Temple's bound by hand for the lowest S level of charges −2, −1, +9 with masses 2, 1, ∞

Particles 1, 2 and 3 have charges −2, −1, +9 and masses 2, 1, ∞, and move in continuous space. With ħ = 1,
H = p₁²/4 + p₂²/2 − 18/r₁ − 9/r₂ + 2/r₁₂,
where r₁ and r₂ are measured from particle 3.
The S sector has L = 0 and even parity. Its continuum starts at E∞ = −324, the 1s energy of the pair (1, 3). Enclose its lowest level E₁ with a single exponential, relative to the binding energy B = E∞ − E₁.

Bounds are rounded outwards (lower ones down, upper ones up). Gaps and the final percentages come from the printed numbers.

The next level. Removing the positive term 2/r₁₂ lowers the first levels to −364.5 (1s1s), −334.125 (1s2s) and −328.5 (1s3s). On 1s1s and 1s2s, r₁₂ has the matrix D ≈ [0.1732, −0.06076; −0.06076, 0.6684], and by Cauchy–Schwarz 1/r₁₂ is at least the operator that is D⁻¹ on them and 0 elsewhere (Bazley's projection). Adding 2D⁻¹ to their energies gives [−352.572, 1.084; 1.084, −331.034], with eigenvalues −352.63 and −330.98. 1s3s and the higher states stay put, so, rounding down, E₂ ≥ −331. With no level in between, (H − E₁)(H + 331) ≥ 0, which is Temple's E₁ ≥ ⟨H⟩ − σ²/(−331 − ⟨H⟩) for a state with ⟨H⟩ < −331 and variance σ².

An uncorrelated function. Take φ = exp(−36r₁ − 7.5r₂), with θᵢ the angle at particle i:
Hφ/φ = −352.125 − 1.5/r₂ + 2/r₁₂.
Here ⟨1/r₂⟩ = 7.5 and ⟨1/r₁₂⟩ ≈ 7.09254, so ⟨H⟩ ≈ −352.1250 − 11.2500 + 14.1851 = −349.1899, which rounds up to −349.189. Also ⟨1/r₁₂²⟩ ≈ 93.2770, ⟨1/r₂²⟩ = 112.5 and ⟨1/(r₂r₁₂)⟩ = 71550/841. The covariances of 1/r₂ and 1/r₁₂ are
[56.25, 31.88; 31.88, 42.97].
Weighted by the coefficients in Hφ/φ, the diagonal gives 126.6 + 171.9 and the cross terms −191.3, so σ² ≈ 107.2. Subtracting 107.2/18.189 gives −355.09 ≤ E₁ ≤ −349.189.

A correlated function. Take φ = exp(−36r₁ − 8r₂ + 0.5r₁₂):
Hφ/φ = −356.1875 − 1/r₂ + 1.25/r₁₂ + 9 cos θ₁ + 4 cos θ₂.
Here ⟨1/r₂⟩ ≈ 7.527, ⟨1/r₁₂⟩ ≈ 7.065, ⟨cos θ₁⟩ ≈ 0.2101 and ⟨cos θ₂⟩ = 69064/73039, so ⟨H⟩ ≈ −356.188 − 7.527 + 8.831 + 1.891 + 3.782 = −349.211, which rounds up to −349.21. The covariances of 1/r₂, 1/r₁₂, cos θ₁ and cos θ₂ are
[57.2, 31.8, 0.884, −0.588; 31.8, 42.2, −0.107, −0.483; 0.884, −0.107, 0.321, −0.0134; −0.588, −0.483, −0.0134, 0.0210].
Weighted by the coefficients in Hφ/φ, the diagonal gives 57.2 + 65.9 + 26.0 + 0.3 and the cross terms −98.9, so σ² ≈ 50.5. Subtracting 50.5/18.21 gives −351.99 ≤ E₁ ≤ −349.21.

For scale, a separate calculation with 91 Hylleraas terms gives −349.2831 ≤ E₁ ≤ −349.2807, whose upper end gives B ≈ 25.3. These are several choices of exp(−αr₁ − βr₂ + γr₁₂), some tuned on a coarse grid:
choice | α, β, γ | E₁ ≤ | σ² | E₁ ≥ | gap/B
hydrogenic | 36, 9, 0 | −347.79 | 231.8 | −361.6 | 0.55
tuned for ⟨H⟩ at γ = 0 | 36, 7.5, 0 | −349.189 | 107.2 | −355.09 | 0.23
tuned for Temple at γ = 0 | 36, 7.5, 0 | −349.189 | 107.2 | −355.09 | 0.23
tuned for ⟨H⟩ | 36, 7.5, 0.25 | −349.24 | 71.8 | −353.18 | 0.16
tuned for Temple | 36, 8, 0.5 | −349.21 | 50.5 | −351.99 | 0.11
exact cusps | 36, 9, 4/3 | −348.85 | 177.77 | −358.81 | 0.39

One more term, ψ = (1 + t f) exp(−36r₁ − 8r₂ + 0.5r₁₂), with t chosen for the lower bound:
f | t | E₁ ≤ | σ² | E₁ ≥ | gap/B
r₁₂² | −0.5 | −349.14 | 43.9 | −351.57 | 0.096
r₁r₂ cos θ₃ | 1.3 | −349.23 | 38.84 | −351.37 | 0.085
r₂ | −0.19 | −349.14 | 49.74 | −351.89 | 0.11
r₂² | 2 | −349.08 | 48.3 | −351.76 | 0.11
The table leaves out f = r₁₂, (r₁ − r₂)², r₁r₂, r₁ and (r₁₂ − r₂), each of which removes under 3% of the lower bound's error. For f = r₁r₂ cos θ₃, in Lehmann's form, E₁ ≥ −331 + ‖(H + 331)ψ‖²/⟨ψ|H + 331|ψ⟩ ≈ −331 − (382.1 − 16.24t + 5.996t²)/(18.21 + 0.02980t − 0.01369t²), which at t = 1.3 is at least −351.37.

Measured from −349.2807, that function's upper bound is 0.20% of B higher and its lower bound 8.3% lower, against 60% without repulsion. Bazley's small matrix itself gives E₁ ≥ −352.7, which is 14% lower.